Building the Kantorovich potential of four dipoles on 8 sites of a triangular lattice

A finite lattice model has four dipoles, at most one per site. Along two unit vectors at 60°, the sites are A (0,0), B (1,0), C (0,1), D (1,1), E (0,2), F (1,2), G (2,2), H (1,3):

  A B
   C D
    E F G
       H

The dipolar pair energy 216/r³ is rounded to w = 216, 42, 27, 12, 8, 5, 5 at squared distances r² = 1, 3, 4, 7, 9, 12, 13. The mean occupations are ρ = A 0.3, B 0.5, C 0.6, D 0.7, E 0.7, F 0.6, G 0.3, H 0.3. A plan is a mixture of configurations (lists of occupied sites) with these means, and V is the least mean repulsion of any plan. No quantum state with these occupations has less.

The pair energies are
    B   C   D   E   F   G   H
A 216 216  42  27  12   5   5
B     216 216  42  27  12   8
C         216 216  42  12  12
D             216 216  42  27
E                 216  27  42
F                     216 216
G                         216

Given any potential u on the sites, call a configuration's repulsion minus its sum of u its net energy. If c is the lowest of the 70 net energies, averaging gives V ≥ c + Σ u_i ρ_i. Start from the Hartree potential Σ_{j≠i} w_ij ρ_j, rounded: u = A 296, B 397, C 508, D 552, E 460, F 474, G 257, H 255. The lowest is ADEG, with c = 359 − 296 − 552 − 460 − 257 = −1206, so V ≥ −1206 + 1738.5 = 532.5.

If every lowest configuration has at most k dipoles in a set S, but ρ(S) > k, raising u on S by δ gains δ(ρ(S) − k), until a fuller configuration ties. Each step scans many sets for an S with a large gain. It lists the configurations that are lowest, then one that ties with them soonest and its present net energy.
1. S = BCD has ρ = 1.8 but gets 1 from ADEG. BCFH has 2 there, at 521 − 397 − 508 − 474 − 255 = −1113, so δ = 93. Now u = (296, 490, 601, 645, 460, 474, 257, 255), c = −1299, V ≥ 606.9.
2. S = CDEF has ρ = 2.6 but gets 2 from ADEG, BCFH, BDEH. BCDF has 3 there, at 933 − 490 − 601 − 645 − 474 = −1277, so δ = 22. Now u = (296, 490, 623, 667, 482, 496, 257, 255), c = −1343, V ≥ 620.1.
3. S = CDEFGH has ρ = 3.2 but gets 3 from ADEG, BCDF, BCFH, BDEH. CDFH has 4 there, at 729 − 623 − 667 − 496 − 255 = −1312, so δ = 31. Now u = (296, 490, 654, 698, 513, 527, 288, 286), c = −1436, V ≥ 626.3.
4. S = CE has ρ = 1.3 but gets 1 from ADEG, BCDF, BCFH, BDEH, CDFH. BCEF has 2 there, at 759 − 490 − 654 − 513 − 527 = −1425, so δ = 11. Now u = (296, 490, 665, 698, 524, 527, 288, 286), c = −1447, V ≥ 629.6.

The lowest configurations can now be mixed into ρ, and such a plan attains the bound:
probability | configuration | repulsion | sum of u
0.3 | ADEG | 42 + 27 + 5 + 216 + 42 + 27 = 359 | 1806
0.3 | BCEF | 216 + 42 + 27 + 216 + 42 + 216 = 759 | 2206
0.2 | CDFH | 216 + 42 + 12 + 216 + 27 + 216 = 729 | 2176
0.1 | BCDF | 216 + 216 + 27 + 216 + 42 + 216 = 933 | 2380
0.1 | BDEH | 216 + 42 + 8 + 216 + 27 + 42 = 551 | 1998
Hence V = 0.3·359 + 0.3·759 + 0.2·729 + 0.1·933 + 0.1·551 = 629.6, which is 239.77 below the mean field, Σ_{i<j} w_ij ρ_i ρ_j = 869.37. Relative to that 239.77, the gap was 40% initially, 9.5% after step 1, 4.0% after step 2 and 1.4% after step 3.

An error in the potential leaves the bound valid, at this price:
change | a lowest configuration | change in c | change in Σ u_i ρ_i | loss
u_D + 5 | ADEG | −5 | 3.5 | 1.5
u_D − 5 | BCEF | 0 | −3.5 | 3.5
u_C + 5 | BCDF | −5 | 3 | 2
u_C − 5 | ADEG | 0 | −3 | 3
u_B + 5 | BCDF | −5 | 2.5 | 2.5
u_B − 5 | ADEG | 0 | −2.5 | 2.5
u_G + 5 | ADEG | −5 | 1.5 | 3.5
u_G − 5 | BCDF | 0 | −1.5 | 1.5